Exactly solvable pieces for the spin-1/2 Heisenberg model on the doubly decorated face-centred cubic lattice, J = (1, 1)

Spins 1/2 sit on the infinite face-centred cubic lattice with two extra sites in a row on every bond. Its 3D cell has 13 sites (A, B1 to B12), and B11(−1,0,−1) is B11 shifted by (−1,0,−1) cells. Each cell's 18 bonds form two symmetry classes:
class 1, J₁ = 1: A–B1, A–B2, A–B3, A–B4, A–B5, A–B6, A–B7, A–B8, A–B9, A–B10, A–B11(−1,0,−1), A–B12 (making twelve-arm stars)
class 2, J₂ = 1: B1–B2(0,1,1), B3–B11, B4–B8(1,−1,0), B5–B12(0,0,1), B6–B7(0,−1,0), B9–B10(−1,0,0) (making dimers)
H = Σ J Sᵢ·Sⱼ counts each bond once, with ħ = 1. Bound the ground-state energy per site, e.

Decimal bounds are rounded outwards (lower ones down, upper ones up). Gaps and percentages come from the printed numbers.

Let cₖ be the mean of ⟨S·S⟩ over class k. The classes have 12/13 and 6/13 bonds per site, so e = (12/13)c₁ + (6/13)c₂. An operator inequality on a small piece, averaged over its symmetry copies, constrains c₁ and c₂ in any state. Minimizing e under such constraints gives a lower bound. A piece's sites are numbered as listed, and a sum of spins shares its letter with its quantum number.

Single bonds allow −3/4 ≤ c₁, c₂ ≤ 1/4, so e ≥ −27/26, with the optimum c = (−3/4, −3/4).

Stars.
(a) On the two-arm star {B1, A, B2(0,1,1)}, K = S₂+S₃ and T = S₁+K give S₁·K = (1/2)T(T+1) − (1/2)K(K+1) − 3/8, with minimum −1 at (K, T) = (1, 1/2) (next 0 at (0, 1/2), then 1/2 at (1, 3/2)). Its bonds 1–2 (class 1) and 1–3 (class 2) give c₁ + c₂ ≥ −1, which the last optimum's −3/2 violates.
(b) On the twelve-arm star {A, B1, B2, B3, B4, B5, B6, B7, B8, B9, B10, B12, B11(−1,0,−1)}, K = S₂+…+S₁₃ and T = S₁+K give S₁·K = (1/2)T(T+1) − (1/2)K(K+1) − 3/8, with minimum −7/2 at (K, T) = (6, 11/2) (next −3 at (5, 9/2), then −5/2 at (4, 7/2)). Its twelve bonds of class 1 give 12c₁ ≥ −7/2, which the last optimum's −9 violates.
By (a) and (b), e = (6/13)(c₁ + c₂) + (1/26)(12c₁) ≥ −6/13 − 7/52 = −31/52, now at c = (−7/24, −17/24).

Trial states give upper bounds.
Point the spins in a plane, with A at 0°, B1 at 150°, B2 at 210°, B3 at 180°, B4 at 150°, B5 at 210°, B6 at 180°, B7 at 180°, B8 at 210°, B9 at 150°, B10 at 210°, B11 at 0°, B12 at 150°, and turn them by 270°, 180° and 270° per cell along the three axes. Then c₁ = (1/6)cos 150° + (1/12)cos 180° and c₂ = (1/6)cos 150° + (1/12)cos 180°, so e ≤ −0.3152.
Put B2, B3, B4, B5, B6, B7, B8, B10 and B12 down and A, B1, B9 and B11 up, reversing with each step along the second or third axis. Then 10 of 12 and 6 of 6 bonds are antiparallel, so c = (−1/6, −1/4) and e ≤ −7/26 < −0.2692.
On each antiparallel bond, with i up and j down, now apply exp(−2iθ SˣᵢSʸⱼ), and write s = sin θ, u = cos θ. These gates commute, and a partner of spin S shortens a site's mean spin by u^(2S). Summing 2S over a site's partners gives m = 10 (A), 1 (B1, B9) and 2 (B2, B3, B4, B5, B6, B7, B8, B10, B11, B12). With g = uᵐ⁻¹, a gated bond's ⟨S·S⟩ is multiplied by gᵢgⱼ + s(gᵢ + gⱼ), and any other's by u^(2S) for each partner that its ends don't share:
  c₁ = −(5/24)u¹⁰ + (1/24)u¹¹ − (5/24)su − (5/24)su⁹
  c₂ = −(1/12)u − (1/6)u² − (1/12)s − (5/12)su
At s = 0.31, c ≈ (−0.2042, −0.3785) and e ≤ −0.3631.
Or isolate the two-arm star {A, B1, B2} and the bonds {B3, B11}, {B4, B8(1,−1,0)}, {B5, B12(0,0,1)}, {B6, B7(0,−1,0)} and {B9, B10(−1,0,0)}, repeated in every cell. Rotation-averaged ground states make all other bonds vanish. On {A, B1, B2}, the levels are those of (a). So e ≤ (−1 − 5 × 3/4)/13 = −19/52 < −0.3653.

Each row keeps the pieces above it, except in the last column. Gaps run from the exact fractions above to the −19/52 of the product of pieces, relative to its magnitude.
pieces added | inequalities kept for these pieces (the strongest for each left side) | e ≥ | gap | e ≥ from these and single bonds
single bonds | 4 | −1.0385 | 184% | −1.0385
stars | 2 | −0.5962 | 63% | −0.5962

So −0.5962 ≤ e ≤ −0.3653. The product of pieces, with c = (−1/12, −5/8), leaves slack 7/24 in (a) and 5/2 in (b). Multiplied by 6/13 and 1/26, that is 58% and 42% of the gap of 3/13. With e ≤ −19/52, the inequalities above force −0.292 ≤ c₁ ≤ −0.020; c₂ ≤ −0.208.